Onsager's bound with moving nuclei: one of charge 2 and mass 1/2, with three of charge −1

In the 3D continuum and in atomic units, one particle of mass 1/2 and charge 2 and three of mass 1 and charge −1 interact by Coulomb forces alone. No exchange symmetry is imposed. Bound E, the bottom of the spectrum at zero total momentum.

Final and intermediate bounds are rounded outwards (lower ones down, upper ones up), with their coefficients rounded in the safe direction. Gaps come from the printed bounds.

1. Equal shares. Drop the repulsions, and let each particle split its kinetic energy equally among its attractive pairs. Each of the 3 pairs is a hydrogen atom, ak² − 2/r ≥ −4/(4a), where k is conjugate to r and a = 1/3 + 1/2 = 5/6. So E ≥ −12/(4·(5/6)) = −3.6.

2. Tuned shares. Write the momenta as Q for the positive particle and −Q/3 + vⱼ for the negative ones, where Σ vⱼ = 0. Let S′ = Σ vⱼ². The commutators of rᵢⱼ with −vⱼ and Q are 2/3 and 1 times the canonical one. The kinetic energy is S′/2 + 7Q²/6. Since (2/3)·0.646 + 427/750 = 1, k = −0.646vⱼ + (427/750)Q is conjugate to rᵢⱼ, and Σ k² ≤ 0.41732S′ + 0.97243Q². With a = 1.19, aΣ k² is at most the kinetic energy, term by term, so E ≥ −12/(4·1.19) = −300/119 ≥ −2.522.

3. Onsager's argument. Split 1/r = w + s with s = δ/(e^(δr) − 1). At wavenumber cδ, w's Fourier transform is proportional to 1/c² − Σ 2n/(n² + c²)², which is positive (Mathieu). So Σ qᵢqⱼw ≥ 0 with i = j included, and w(0) = δ/2. The w terms of all pairs are at least −(4 + 3)δ/4. Of the s terms keep only the attractions, with the last step's a and Hulthén's ak² − 2s ≥ −(2 − aδ)²/(4a):
E ≥ −3(2 − 1.19δ)²/(4·1.19) − 7δ/4 ≥ −2.522 + 5δ/4 − 0.8925δ². At δ = 0.7, E ≥ −2.085.

4. A trial state. Form an atom, with one particle far away. In a product of e^(−ζr) about a nucleus, the recoil's cross terms vanish, and the reduced mass is 1/3. Each pair repels by 5ζ/8.
With two particles attached, the energy 3ζ² − 4ζ + 5ζ/8 is −243/256 at ζ = 9/16.
So E ≤ −243/256 ≤ −0.949.

Result: −2.085 ≤ E ≤ −0.949. Relative to the trial state's total binding, 0.949, the gaps are 279% (equal shares), 166% (tuned shares) and 120% (Onsager).

Second case. One particle of mass 1 and charge 2 and three of mass 1 and charge −1 interact by Coulomb forces alone.

1. Equal shares. Each of the 3 pairs is a hydrogen atom, ak² − 2/r ≥ −4/(4a), where k is conjugate to r and a = 1/6 + 1/2 = 2/3. So E ≥ −12/(4·(2/3)) = −4.5.

2. Tuned shares. The kinetic energy is S′/2 + 2Q²/3. Since (2/3)·0.75 + 0.5 = 1, k = −0.75vⱼ + 0.5Q is conjugate to rᵢⱼ, and Σ k² ≤ 0.5625S′ + 0.75Q². With a = 0.888, aΣ k² is at most the kinetic energy, term by term, so E ≥ −12/(4·0.888) = −125/37 ≥ −3.379.

3. Onsager's argument. The w terms of all pairs are at least −(4 + 3)δ/4. Of the s terms keep only the attractions, with the last step's a and Hulthén's ak² − 2s ≥ −(2 − aδ)²/(4a):
E ≥ −3(2 − 0.888δ)²/(4·0.888) − 7δ/4 ≥ −3.379 + 5δ/4 − 0.666δ². At δ = 0.94, E ≥ −2.793.

4. A trial state. Form an atom, with one particle far away. In a product of e^(−ζr) about a nucleus, the recoil's cross terms vanish, and the reduced mass is 1/2. Each pair repels by 5ζ/8.
With two particles attached, the energy 2ζ² − 4ζ + 5ζ/8 is −729/512 at ζ = 27/32.
So E ≤ −729/512 ≤ −1.423.

Result: −2.793 ≤ E ≤ −1.423. Relative to the trial state's total binding, 1.423, the gaps are 216% (equal shares), 137% (tuned shares) and 96.3% (Onsager).

Third case. One particle of mass 4 and charge 2 and three of mass 1 and charge −1 interact by Coulomb forces alone.

1. Equal shares. Each of the 3 pairs is a hydrogen atom, ak² − 2/r ≥ −4/(4a), where k is conjugate to r and a = 1/24 + 1/2 = 13/24. So E ≥ −12/(4·(13/24)) = −72/13 ≥ −5.539.

2. Tuned shares. The kinetic energy is S′/2 + 7Q²/24. Since (2/3)·0.903 + 0.398 = 1, k = −0.903vⱼ + 0.398Q is conjugate to rᵢⱼ, and Σ k² ≤ 0.81541S′ + 0.47522Q². With a = 0.613, aΣ k² is at most the kinetic energy, term by term, so E ≥ −12/(4·0.613) = −3000/613 ≥ −4.894.

3. Onsager's argument. The w terms of all pairs are at least −(4 + 3)δ/4. Of the s terms keep only the attractions, with the last step's a and Hulthén's ak² − 2s ≥ −(2 − aδ)²/(4a):
E ≥ −3(2 − 0.613δ)²/(4·0.613) − 7δ/4 ≥ −4.894 + 5δ/4 − 0.45975δ². At δ = 1.4, E ≥ −4.046.

4. A trial state. Form an atom, with one particle far away. In a product of e^(−ζr) about a nucleus, the recoil's cross terms vanish, and the reduced mass is 0.8. Each pair repels by 5ζ/8.
With two particles attached, the energy 5ζ²/4 − 4ζ + 5ζ/8 is −2.278125 at ζ = 1.35.
So E ≤ −2.278125 ≤ −2.278.

Result: −4.046 ≤ E ≤ −2.278. Relative to the trial state's total binding, 2.278, the gaps are 143% (equal shares), 115% (tuned shares) and 77.6% (Onsager).

Fourth case. One particle of mass 10 and charge 2 and three of mass 1 and charge −1 interact by Coulomb forces alone.

1. Equal shares. Each of the 3 pairs is a hydrogen atom, ak² − 2/r ≥ −4/(4a), where k is conjugate to r and a = 1/60 + 1/2 = 31/60. So E ≥ −12/(4·(31/60)) = −180/31 ≥ −5.807.

2. Tuned shares. The kinetic energy is S′/2 + 13Q²/60. Since (2/3)·0.955 + 109/300 = 1, k = −0.955vⱼ + (109/300)Q is conjugate to rᵢⱼ, and Σ k² ≤ 0.91203S′ + 0.39604Q². With a = 0.547, aΣ k² is at most the kinetic energy, term by term, so E ≥ −12/(4·0.547) = −3000/547 ≥ −5.485.

3. Onsager's argument. The w terms of all pairs are at least −(4 + 3)δ/4. Of the s terms keep only the attractions, with the last step's a and Hulthén's ak² − 2s ≥ −(2 − aδ)²/(4a):
E ≥ −3(2 − 0.547δ)²/(4·0.547) − 7δ/4 ≥ −5.485 + 5δ/4 − 0.41025δ². At δ = 1.5, E ≥ −4.534.

4. A trial state. Form an atom, with one particle far away. In a product of e^(−ζr) about a nucleus, the recoil's cross terms vanish, and the reduced mass is 10/11. Each pair repels by 5ζ/8.
With two particles attached, the energy 1.1ζ² − 4ζ + 5ζ/8 is −3645/1408 at ζ = 135/88.
So E ≤ −3645/1408 ≤ −2.588.

Result: −4.534 ≤ E ≤ −2.588. Relative to the trial state's total binding, 2.588, the gaps are 124% (equal shares), 112% (tuned shares) and 75.2% (Onsager).